Barta bounds for the 4fδ level of FHe¹⁰⁺ at R = 0.6

An electron in ℝ³ has H = −½Δ − 9/r_A − 2/r_B in atomic units, with A and B fixed 0.6 apart. With ξ = (r_A+r_B)/0.6 and η = (r_B−r_A)/0.6, 4fδ is ρ²e^(2iφ)f(ξ)g(η), in cylindrical ρ and φ, where f has no node and g has one node. We enclose its energy E without any integral.

Bounds are rounded outwards (lower ones down, upper ones up). Gaps come from the printed bounds.

For E = −(50/9)p², 2r_Ar_B(H−E) acts on fg as the sum of
X = −(ξ²−1)∂² − 6ξ∂ + p²(ξ²−1) − 6.6ξ and Y = −(1−η²)∂² + 6η∂ + p²(1−η²) − 4.2η.
X's lowest eigenvalue α and Y's second β grow with p and cancel at 4fδ, so α + β ≥ 0 at some p proves E ≥ −(50/9)p². Barta's inequality, applied between the nodes, keeps them within the ranges of Xf/f and Yg/g for trial functions with the right numbers of nodes. These ratios have poles unless Xf and Yg vanish at the nodes.

From below, take p = 0.825, t = (ξ−1)/(ξ+1) in [0,1), and f = (ξ+1)^(1) e^(−0.825ξ)h(t). Then Xf/f has the term (1.65×4 − 6.6)ξ = 0, and the rest is −4.65 − 3t − [t(1−t)²h″ + (3 − 3.3t − 3t²)h′]/h. Put h = exp(∫v dt) with v = 0.426. That makes the rest
−5.928 − 1.7757t + 1.6410t² − 0.1815t³,
whose turning and end values are −5.9280 at t = 0, −6.4419 at 0.60 and −6.2442 at 1. So α ≥ −6.442.
Put g = (η−0.173)exp(∫v dη) with v = ℓ + (η−0.173)(0.044 − 0.005η), where ℓ ≈ 0.5350 has the least degree that makes Yg vanish at 0.173. Then Yg/g = 0.6806 − 4.2η − 0.6806η² − (1−η²)(0.3230 + 0.0373η − 0.0033η² − 0.0004η³ + (3×10⁻⁵)η⁴) + 6η(0.5274 + 0.0449η − 0.005η²) − (−6.0971 − 1.0800η − 0.088η² + 0.01η³), the last bracket coming from differentiating the factor (η−0.173). That is
6.4547 + 0.0071η + 0.0028η² − 0.0022η³ − 0.0033η⁴ − 0.0004η⁵ + (3×10⁻⁵)η⁶,
whose turning and end values are 6.4499 at η = −1, 6.4596 at 0.79 and 6.4587 at 1. So β ≥ 6.449, α + β ≥ 0.007, and E ≥ −(50/9)(0.825)² ≥ −3.7813. Here and below, coefficients are shown rounded, but each step and value uses the exact ones.

From above, take p = 0.81, and f = (ξ+1)^(1.07) e^(−0.81ξ)h(t). Then Xf/f has the term (1.62×4.07 − 6.6)ξ ≤ −0.0066, and the rest is −4.943 − 3.285t − [t(1−t)²h″ + (3 − 3.1t − 3.14t²)h′]/h. Put h = exp(∫v dt) with v = 0.53. That makes the rest
−6.533 − 1.923t + 2.226t² − 0.281t³,
whose turning and end values are −6.533 at t = 0, −6.975 at 0.47 and −6.511 at 1. Adding the ξ term's −0.0066, α ≤ −6.51.
Put g = (η−0.17)exp(∫v dη) with v = ℓ + (η−0.17)(0.04), where ℓ ≈ 0.525 has the least degree that makes Yg vanish at 0.17. Then Yg/g = 0.656 − 4.2η − 0.656η² − (1−η²)(0.309 + 0.041η + 0.002η²) + 6η(0.518 + 0.04η) − (−6.099 − 1.050η − 0.08η²)
= 6.446 − 0.081η − 0.029η² + 0.041η³ + 0.002η⁴,
whose turning and end values are 6.458 at η = −1, 6.475 at −0.61 and 6.379 at 1. So β ≤ 6.48, α + β ≤ −0.03, and E ≤ −(50/9)(0.81)² ≤ −3.64.

At p = 0.825, α's floor −6.442 becomes −7.65 without the coefficient 0.426. At p = 0.825, β's floor 6.449 becomes 5.09 with the node 0.173 at 0.123, 5.24 with the node 0.173 at 0.223, 6.14 without the coefficient 0.044 and 6.414 without the coefficient −0.005. Without (ξ+1)^(1), Xf/f would fall like −1.65ξ and give no bound.

Tuning p, the nodes and the polynomials in the two exponents, of the listed degrees in t and η, gives these bounds on E. It starts from a fit to the finite-difference results below. The slack is how far the floors lie under α and β at the true p.
degrees | lower | upper | gap/(−E) | slack under α, β | time
0, 1 | −4.16 | −3.06 | 29% | 1, 0.3 | 40 ms
0, 2 | −4.08 | −3.09 | 26% | 1, 0.01 | 60 ms
1, 3 | −3.78 | −3.67 | 2.9% | 0.02, 0.0005 | 90 ms
1, 4 | −3.78 | −3.67 | 2.9% | 0.02, 4×10⁻⁶ | 0.1 s
2, 5 | −3.7740 | −3.7716 | 0.064% | 0.003, <10⁻⁶ | 90 ms
3, 7 | −3.77318 | −3.77289 | 0.0077% | 0.0001, <10⁻⁶ | 0.1 s
4, 9 | −3.773149 | −3.773134 | 0.00040% | 2×10⁻⁵, <10⁻⁶ | 0.1 s

Finite differences, uncertified, give E ≈ −3.77314 and α = −β ≈ −6.454, with g vanishing at η ≈ 0.173.